The hyperfine ground state of a donor with 33 nuclei

A spin 1/2, S₁, has H = Σ A S₁·I (model values, MHz) with 1 × ³¹P (I = 1/2, A = 50), 4 × ²⁹Si (I = 1/2, A = 40), 4 × ²⁹Si (I = 1/2, A = 30), 6 × ²⁹Si (I = 1/2, A = 20), 6 × ²⁹Si (I = 1/2, A = 15) and 12 × ²⁹Si (I = 1/2, A = 8). Bound the lowest energy E₀.

Bounds are rounded outwards (lower ones down, upper ones up), term by term in the sums for δ. Errors come from the printed bounds.

E₀ is at least the sum of the minima of H's parts, and for spins a ≤ b a dot product lies between −a(b+1) and ab. Nucleus by nucleus, E₀ ≥ −50×(1/2)×(1/2 + 1) − 4×40×(1/2)×(1/2 + 1) − 4×30×(1/2)×(1/2 + 1) − 6×20×(1/2)×(1/2 + 1) − 6×15×(1/2)×(1/2 + 1) − 12×8×(1/2)×(1/2 + 1) = −477.

Call the groups' total spins S₂ to S₇. A star of bonds has no sign problem, so by Perron–Frobenius the ground state has each at its largest size, K = 1/2 for S₂, 4×1/2 = 2 for S₃, 4×1/2 = 2 for S₄, 6×1/2 = 3 for S₅, 6×1/2 = 3 for S₆ and 12×1/2 = 6 for S₇. Lieb–Mattis gives its total spin, S = |1/2 + 2 + 2 + 3 + 3 + 6 − 1/2| = 16. The collinear state gives E₀ ≤ −(1/2)×(50×1/2 + 40×2 + 30×2 + 20×3 + 15×3 + 8×6) = −159, and group by group E₀ ≥ −50×(1/2)×(1/2 + 1) − 40×(1/2)×(2 + 1) − 30×(1/2)×(2 + 1) − 20×(1/2)×(3 + 1) − 15×(1/2)×(3 + 1) − 8×(1/2)×(6 + 1) = −240.5.

Slice the couplings into nested layers, each with one coupling to a sum of spins S(…):
  10 S₁·S₂ ≥ −10×(1/2)×(1/2 + 1) = −7.5
  10 S₁·S(2,3) ≥ −10×(1/2)×(5/2 + 1) = −17.5
  10 S₁·S(2,3,4) ≥ −10×(1/2)×(9/2 + 1) = −27.5
  5 S₁·S(2,3,4,5) ≥ −5×(1/2)×(15/2 + 1) = −21.25
  7 S₁·S(2…6) ≥ −7×(1/2)×(21/2 + 1) = −40.25
  8 S₁·S(2…7) ≥ −8×(1/2)×(33/2 + 1) = −70
So E₀ ≥ −184.

For spin 1/2 and A > 0 the ground state has every group up and the central spin down, mixed with single flip-flops. Its energy is −ΣAK/2 − δ, where the secular equation reads δ = Σ A²K/(2ΣAK + 2δ − A). Here 2ΣAK = 636 and A²K = 50²×1/2 = 1250, 40²×2 = 3200, 30²×2 = 1800, 20²×3 = 1200, 15²×3 = 675, 8²×6 = 384. The right side falls with δ, so upper and lower bounds alternate, starting from half the largest A:
  δ ≤ 25 gives δ ≥ 1250/636 + 3200/646 + 1800/656 + 1200/666 + 675/671 + 384/678 ≥ 1.96 + 4.95 + 2.74 + 1.8 + 1 + 0.56 = 13.01
  δ ≥ 13.01 gives δ ≤ 1250/612.02 + 3200/622.02 + 1800/632.02 + 1200/642.02 + 675/647.02 + 384/654.02 ≤ 2.05 + 5.15 + 2.85 + 1.87 + 1.05 + 0.59 = 13.56
  δ ≤ 13.56 gives δ ≥ 1250/613.12 + 3200/623.12 + 1800/633.12 + 1200/643.12 + 675/648.12 + 384/655.12 ≥ 2.038 + 5.135 + 2.843 + 1.865 + 1.041 + 0.586 = 13.508
  δ ≥ 13.508 gives δ ≤ 1250/613.016 + 3200/623.016 + 1800/633.016 + 1200/643.016 + 675/648.016 + 384/655.016 ≤ 2.04 + 5.137 + 2.844 + 1.867 + 1.042 + 0.587 = 13.517
So E₀ ≥ −(636/4 + 13.517) = −172.517, and E₀ ≤ −172.508.

From above, couple spins of sizes a and b to c (a ⊗ b → c), step by step. In a coupled state Sᵢ acts as gᵢS(X) (projection theorem), with g = 1 at first. Joining X to Y adds the energy G times the product S(X)·S(Y), where G = Σ A gᵢgⱼ over the bonds between them:
  Align S(2…6) to 21/2: g = 1/21 for spin 1/2, 4/21 for spin 2 and 2/7 for spin 3.
  S₁ with S(2…6), 1/2 ⊗ 21/2 → 10: product (110 − 0.75 − 120.75)/2 = −5.75, G = 50×(1/21) + 40×(4/21) + 30×(4/21) + 20×(2/7) + 15×(2/7) = 180/7, energy −1035/7; g scales by (0.75 − 5.75)/110 = −1/22 and 23/22.
  S(1…6) with S₇, 10 ⊗ 6 → 16: product (272 − 110 − 42)/2 = 60, G = 8×(−1/22) = −4/11, energy −240/11.
So E₀ ≤ −1035/7 − 240/11 = −13065/77, with S = 16.

Diagonalizing 7 states certifies −172.5129 ≤ E₀ ≤ −172.5128 MHz. Measured from the upper end, and relative to the 13.5128 that it gains below the collinear state, the errors are 2253% for nuclei, 503% for groups, 85% for layers, 0.031% for δ's lower bound on E₀ and 21% for the coupled state. At total Sᶻ = 16, ⟨Sᶻ⟩ ≈ −0.459 for S₁, 0.494 for S₂, 1.984 for S₃, 1.991 for S₄, 2.994 for S₅, 2.997 for S₆ and 5.998 for S₇, which add up to it apart from rounding.